Bound states of a tree with six attractive vertices and one lead

The wires are AB, AC, CD, DG, GI of length 1; CF, DE, EH, HJ of length 3. A half-infinite lead starts at F. A continuous ψ has the energy ∫ψ′² + Σαψ(vertex)², with α = −1 at D, F, G, H, I and J; α = 0 at B and C; α = 2 at A and E. Count the levels λ = −κ² below the continuum, and bound them.

Bounds on λ and κ are rounded outwards (lower ones down, upper ones up), and for the supersolution κ coth κℓ is rounded down and κ/sinh κℓ up. Percentages and factors come from the printed bounds, and are rounded up.

For given vertex values, named after the vertices, the least energy is approached with ψ linear on the wires and nearly constant on the leads:

4A² + B² + 7C²/3 + 4D²/3 + 8E²/3 − 2F²/3 + G² − H²/3 − 2J²/3 − 2AB − 2AC − 2CD − 2CF/3 − 2DE/3 − 2DG − 2EH/3 − 2GI − 2HJ/3
= (B − A)² + 3(A − C/3)² − (2/3)(F + C/2)² + (13/6)(C − 6D/13)² − (2/3)(J + H/2)² − (1/6)(H + 2E)² + (10/3)(E − D/10)² + (109/130)(D − 130G/109)² − (21/109)(G + 109I/21)² + (109/21)I².

With four negative squares, there are exactly four negative levels.

Cutting every wire at its midpoint lowers all levels, and forcing ψ = 0 at a vertex's neighbours raises the lowest. Either way, each attractive vertex is left at the centre of a star, whose κ solves one equation.

vertex | cut star | pinned star
D | κ[2 tanh(κ/2) + tanh(3κ/2)] = 1, κ ≤ 0.693 | unbound: Σ1/ℓ = 7/3 ≥ 1
F | κ[1 + tanh(3κ/2)] = 1, κ ≤ 0.587 | κ[1 + coth(3κ)] = 1, κ ≥ 0.47
G | κ[2 tanh(κ/2)] = 1, κ ≤ 1.044 | unbound: Σ1/ℓ = 2 ≥ 1
H | κ[2 tanh(3κ/2)] = 1, κ ≤ 0.661 | κ[2 coth(3κ)] = 1, κ ≥ 0.429
I | κ[tanh(κ/2)] = 1, κ ≤ 1.544 | unbound: Σ1/ℓ = 1 ≥ 1
J | κ[tanh(3κ/2)] = 1, κ ≤ 1.082 | κ[coth(3κ)] = 1, κ ≥ 0.994

So −2.39 ≤ λ₁ ≤ −0.988.

For given vertex values, the least energy plus κ²∫ψ² is a quadratic form. Its matrix Q has the diagonal α + κ×(leads) + Σκ coth κℓ and the off-diagonals −κ/sinh κℓ. At κ = 1.16, (κ coth κℓ, κ/sinh κℓ) is (1.412, 0.807) for ℓ = 1; (1.162, 0.072) for ℓ = 3. Rounded down and applied to (1, 1, 2, 8, 1, 1, 27, 1, 53, 1), Q gives

A: 4.824×1 − 0.807×(1 + 2) = 2.403
B: 1.412×1 − 0.807×1 = 0.605
C: 3.986×2 − 0.807×(1 + 8) − 0.072×1 = 0.637
D: 2.986×8 − 0.807×(2 + 27) − 0.072×1 = 0.413
E: 4.324×1 − 0.072×(8 + 1) = 3.676
F: 1.322×1 − 0.072×2 = 1.178
G: 1.824×27 − 0.807×(8 + 53) = 0.021
H: 1.324×1 − 0.072×(1 + 1) = 1.18
I: 0.412×53 − 0.807×27 = 0.047
J: 0.162×1 − 0.072×1 = 0.09

Such a positive vector with no negative row (a supersolution) makes Q positive semidefinite, so λ₁ ≥ −1.3456. In general Q has one negative pivot for each level below −κ². Take the pivots from A to J.

At κ = 1.157 they are 4.82, 1.28, 3.83, 2.81, 4.32, 1.31, 1.59, 1.32, 0.00079, 0.155, and at 1.156 the negative one is I's −0.00059, so −1.3387 ≤ λ₁ ≤ −1.3363.
At κ = 1.005 they are 4.63, 1.16, 3.47, 2.43, 4.02, 1.01, 1.33, 1.02, −0.225, 0.00025, and at 1.004 the negative ones are I's −0.23 and J's −0.00079, so −1.0101 ≤ λ₂ ≤ −1.0080.
At κ = 0.488 they are 4.16, 0.856, 2.42, 1.32, 3.04, 0.00074, −6.20, 0.068, 0.220, −1.31, and at 0.487 the negative ones are F's −0.0011, I's −0.12 and J's −1.3, so −0.23815 ≤ λ₃ ≤ −0.23716.
At κ = 0.343 they are 4.08, 0.803, 2.22, 1.09, 2.81, −0.264, 0.221, −0.144, −4.24, 0.0031, and at 0.342 the negative ones are F's −0.27, H's −0.15, I's −4.3 and J's −0.0014, so −0.11765 ≤ λ₄ ≤ −0.11696.

Against those upper bounds, κ² of the deepest cut stars overstates the binding energies by at most 79%, 17%, a factor of 4.6 and a factor of 4.2, and the supersolution, with κ set just above the numerical ground state's, overstates the first by at most 0.70%.

With R the inverse of the zero-energy form's matrix, changing one α by −1/Rᵥᵥ makes that form singular, and a level passes through zero.

vertex | α | Rᵥᵥ | the count becomes
A | 2 | 45/109 | 5 for α < −19/45 ≈ −0.422
B | 0 | 154/109 | 5 for α < −109/154 ≈ −0.708
C | 0 | 78/109 | 5 for α < −109/78 ≈ −1.40
D | −1 | 130/109 | 5 for α < −239/130 ≈ −1.84
E | 2 | 34/109 | 5 for α < −41/34 ≈ −1.21
F | −1 | −144/109 | 3 for α ≥ −35/144 ≈ −0.243
G | −1 | 0 | 4 for every α
H | −1 | −518/109 | 3 for α ≥ −409/518 ≈ −0.790
I | −1 | 21/109 | 5 for α < −130/21 ≈ −6.19
J | −1 | −293/109 | 3 for α ≥ −184/293 ≈ −0.628